Density-matrix bounds for singlet thioformaldehyde (H₂CS) as its C–H bonds stretch, (8e, 7o)

The model geometry, chosen for the singlet, is planar C2v, with these bond lengths in Å: C–S 1.61; each C–H 1.10. Angle: H1–C–H2 115°. From there C–H1 and C–H2 are set to r = 0.9, 1.1, 1.3, 1.6, 1.9, 2.2 and 2.8 Å, the pieces moving rigidly. At each point H is the Coulomb Hamiltonian of 8 electrons in the 7 natural orbitals of a ¹A₁ CASSCF/def2-SVP solution, with 8 inner orbitals (5 a₁, 1 b₁, 2 b₂) kept full. This finite model is defined by its integrals in double precision, and its lower bounds say nothing about the continuum.

Orbitals at 1.1 Å (C2v labels; main atomic weights):
1 (a₁): on S; S 3p 46%, S 3s 42%
2 (a₁): σ(C–H); H 1s 43%, C 2s 33%
3 (b₂): σ(C–H); C 2p 55%, H 1s 44%
4 (b₁): π(C–S); S 3p 56%, C 2p 43%
5 (b₁): π*(C–S); C 2p 56%, S 3p 44%
6 (a₁): σ*(C–H); H 1s 54%, C 2s 29%
7 (b₂): σ*(C–H); H 1s 52%, C 2p 38%

E(r) is H's lowest singlet eigenvalue, in millihartree (mEh) from −436.365 hartree. The correlation energy will mean its depth below the restricted Hartree–Fock solution of H that is reached from Φ, the closed-shell determinant of these orbitals with most weight in that state. How do the lower bounds hold up along this path, and do MP2 or coupled cluster fall below them?

Energy bounds are rounded outwards (lower ones down, upper ones up), and MP2, CCSD and CCSD(T) energies towards E. The bounds' gaps, and the percentages that follow, come from the printed numbers.

⟨H⟩ is linear in the one- and two-electron density matrices (the moments), so its minimum under conditions that every state obeys is a lower bound, here certified in interval arithmetic. The minimizing moments are called the optimum. With annihilators a, occupations n = a†a and their total N, ⟨B†B⟩ ≥ 0 for any linear combination B of monomials aa (D), a†a† (Q) or a†a (G). For aaa (T1) or a†aa (T2), the three-electron terms cancel in ⟨B†B + BB†⟩ ≥ 0. The moments are spin-invariant, and obey the sum rules ⟨X(N − 8)⟩ = ⟨XS_z⟩ = 0 for X = 1 or a†a.

Full CI gives the trial state Ψ (¹A₁), which is numerically exact, so the gaps below are the lower bounds' own slack.
r | natural occupations | weight of Φ | correlation energy | E ≤
0.9 Å | 2.00 1.99 1.99 1.89 0.11 0.01 0.01 | 0.93 | 62.4 | 6.920
1.1 Å | 2.00 1.98 1.98 1.90 0.11 0.02 0.02 | 0.93 | 72.8 | −73.702
1.3 Å | 2.00 1.97 1.96 1.90 0.11 0.04 0.03 | 0.91 | 86.3 | −43.759
1.6 Å | 1.99 1.93 1.91 1.89 0.11 0.10 0.07 | 0.87 | 112 | 48.590
1.9 Å | 1.99 1.89 1.88 1.77 0.25 0.12 0.11 | 0.78 | 144 | 128.689
2.2 Å | 1.99 1.90 1.89 1.38 0.63 0.10 0.10 | 0.61 | 188 | 170.844
2.8 Å | 2.00 1.95 1.92 1.03 0.97 0.09 0.04 | 0.48 | 285 | 173.603

Lower bounds, with each gap as a share of the correlation energy:
r | DQ | DQG | DQG+T1 | DQG+T1+T2
0.9 Å | −113.8 (193%) | 3.03 (6.2%) | 6.056 (1.4%) | 6.866 (0.087%)
1.1 Å | −222.8 (205%) | −79.15 (7.5%) | −74.946 (1.7%) | −73.818 (0.16%)
1.3 Å | −238.3 (225%) | −50.90 (8.3%) | −45.644 (2.2%) | −43.992 (0.27%)
1.6 Å | −218 (238%) | 38.48 (9.0%) | 45.15 (3.1%) | 48.079 (0.46%)
1.9 Å | −195 (225%) | 114.76 (9.7%) | 122.93 (4.0%) | 127.869 (0.57%)
2.2 Å | −216 (206%) | 154.61 (8.6%) | 164.99 (3.1%) | 169.992 (0.45%)
2.8 Å | −234 (143%) | 168.16 (1.9%) | 172.589 (0.36%) | 173.502 (0.035%)
mean seconds | 0.04 | 0.07 | 0.1 | 0.6

Next is the DQG optimum, uncertified. An eigenvalue is the least value of a condition's mean square over B with coefficients of norm 1 (– if above −10⁻⁵).
r | DQG gap | largest difference from Ψ's occupations | T1 eigenvalue | T2 eigenvalue | gap closed by T1
0.9 Å | 3.89 | 0.0035 | −0.0024 | −0.0036 | 78%
1.1 Å | 5.448 | 0.0062 | −0.0040 | −0.0062 | 77%
1.3 Å | 7.141 | 0.0084 | −0.0064 | −0.010 | 74%
1.6 Å | 10.11 | 0.013 | −0.012 | −0.017 | 66%
1.9 Å | 13.929 | 0.021 | −0.022 | −0.032 | 59%
2.2 Å | 16.234 | 0.034 | −0.029 | −0.048 | 64%
2.8 Å | 5.443 | 0.016 | −0.017 | −0.030 | 81%

At 1.1 Å, Ψ has the leading weights |2222000⟩ 0.927, |2220200⟩ 0.048, |2112011⟩ 0.0072 (digits are occupations of that point's natural orbitals, in order). The DQG optimum violates T2, for example on orbitals 2 [σ(C–H)], 4 [π(C–S)], 5 [π*(C–S)] and 6 [σ*(C–H)]. Take B₁ = a†₆↓a₅↑a₂↑ and B₂ = a†₅↓a₅↑a₄↑ (braces are anticommutators).
rounded mean of | Ψ | DQG
{B₁†, B₁} = n₂↑n₅↑(1−n₆↓) + (1−n₂↑)(1−n₅↑)n₆↓ = n₆↓ + n₂↑n₅↑ − n₂↑n₆↓ − n₅↑n₆↓ | 0.0556 | 0.0549
{B₂†, B₂} = n₄↑n₅↑(1−n₅↓) + (1−n₄↑)(1−n₅↑)n₅↓ | 0.0014 | 0.0007
{B₁†, B₂} = −[n₅↑ + (1−n₅↑)]a†₂↑a†₅↓a₆↓a₄↑ = −a†₂↑a†₅↓a₆↓a₄↑ | 0.0066 | 0.0111
In the last column the cross term's size exceeds the Cauchy–Schwarz limit √(0.0549×0.0007) = 0.0062. For B = B₁ − 4B₂, ⟨B†B + BB†⟩ = 0.0549 + 16×0.0007 − 8×0.0111 = −0.0227, against 0.0252 in Ψ. Alone, this 2×2 block gives E ≥ −79.04, closing 2.0% of the gap.

That optimum also violates T1, for example on orbitals 3 [σ(C–H)] and 6, 7 [σ*(C–H)]. For B = a₇↑a₆↑a₃↑, {B†, B} = n₃↑n₆↑n₇↑ + (1−n₃↑)(1−n₆↑)(1−n₇↑) = 1 − n₃↑ − n₆↑ − n₇↑ + n₃↑n₆↑ + n₃↑n₇↑ + n₆↑n₇↑ has the mean 0.0002 in Ψ, but −0.0010 in that optimum. Alone, this inequality gives E ≥ −79.07, closing 1.5% of the gap.

At 2.2 Å, where the DQG gap is largest in mEh, Ψ has the leading weights |2222000⟩ 0.607, |2220200⟩ 0.252, |2211101⟩ 0.068. The DQG optimum violates T1, for example on orbitals 3 [on C], 6 [π*(C–S)] and 7 [σ*(C–H)]. Take B₁ = a₇↓a₆↑a₃↑ and B₂ = a₇↑a₆↑a₃↓.
rounded mean of | Ψ | DQG
{B₁†, B₁} = n₃↑n₆↑n₇↓ + (1−n₃↑)(1−n₆↑)(1−n₇↓) = 1 − n₃↑ − n₆↑ − n₇↓ + n₃↑n₆↑ + n₃↑n₇↓ + n₆↑n₇↓ | 0.016 | 0.001
{B₂†, B₂} = n₃↓n₆↑n₇↑ + (1−n₃↓)(1−n₆↑)(1−n₇↑) | 0.016 | 0.000
{B₁†, B₂} = [n₆↑ + (1−n₆↑)]a†₃↑a†₇↓a₇↑a₃↓ = a†₃↑a†₇↓a₇↑a₃↓ | 0.012 | 0.014
In the last column B₂ has a mean square of about zero, which by Cauchy–Schwarz leaves no room for such a cross term. For B = B₁ − B₂, ⟨B†B + BB†⟩ = 0.001 + 0.000 − 2×0.014 = −0.027, against 0.008 in Ψ. Alone, this 2×2 block gives E ≥ 155.05, closing 2.7% of the gap.

That optimum also violates T2, for example on orbitals 2 [π(C–S)], 3 [on C] and 4 [σ(C–H)]. For B = a†₃↓a₄↑a₂↑, {B†, B} = n₂↑(1−n₃↓)n₄↑ + (1−n₂↑)n₃↓(1−n₄↑) = n₃↓ − n₂↑n₃↓ + n₂↑n₄↑ − n₃↓n₄↑ has the mean 0.026 in Ψ, but −0.013 in that optimum. Alone, this inequality gives E ≥ 154.78, closing 1.0% of the gap.

At 2.8 Å, Ψ has the leading weights |2222000⟩ 0.484, |2220200⟩ 0.454, |2202020⟩ 0.019. The DQG optimum violates T1, for example on orbitals 2 [on C], 6 [π*(C–S)] and 7 [mixed]. For B = a₇↓a₆↑a₂↑, {B†, B} = n₂↑n₆↑n₇↓ + (1−n₂↑)(1−n₆↑)(1−n₇↓) = 1 − n₂↑ − n₆↑ − n₇↓ + n₂↑n₆↑ + n₂↑n₇↓ + n₆↑n₇↓ has the rounded mean 0.000 in Ψ, but −0.006 in that optimum. Alone, this inequality, the better of two tried, gives E ≥ 168.59, closing 7.9% of the gap.

MP2, CCSD (iterated from the CISD amplitudes) and CCSD(T) are floating-point values for the same H, on the restricted Hartree–Fock solution that Φ relaxes to. A value below a lower bound is marked with the first rung that shows it. Unmarked values lie above E.
r | HOMO–LUMO gap (hartree) | MP2 | CCSD | CCSD(T)
0.9 Å | 0.51 | 26.7 | 7.22 | 7.002
1.1 Å | 0.52 | −49.9 | −73.32 | −73.594
1.3 Å | 0.52 | −14.8 | −43.15 | −43.575
1.6 Å | 0.52 | 89.4 | 50.09 | 49.06
1.9 Å | 0.41 | 188.9 | 132.6 | 129.91
2.2 Å | 0.27 | 259.9 | 171.72 | 168.2 < DQG+T1+T2
2.8 Å | 0.13 | 199.0 | 174.28 | 172.74 < DQG+T1+T2
CCSD(T) is below this H's exact energy at 2.2 Å and 2.8 Å, at 2.2 Å by at least 169.992 − 168.2 = 1.792 mEh (0.95% of the correlation energy).

One point's lower bound and another's upper bound enclose E(2.8 Å) − E(1.1 Å), which the trial energies put at 247.305.
conditions | at least | at most | width over that
DQG | 168.16 − (−73.702) = 241.862 | 173.603 − (−79.15) = 252.753 | 4.4%
DQG+T1 | 172.589 − (−73.702) = 246.291 | 173.603 − (−74.946) = 248.549 | 0.91%
DQG+T1+T2 | 173.502 − (−73.702) = 247.204 | 173.603 − (−73.818) = 247.421 | 0.088%
DQG proves that 1.1 Å is the lowest of these points in this orbital space, whereas DQ cannot rule out 0.9 Å, 1.3 Å, 1.6 Å, 1.9 Å, 2.2 Å or 2.8 Å.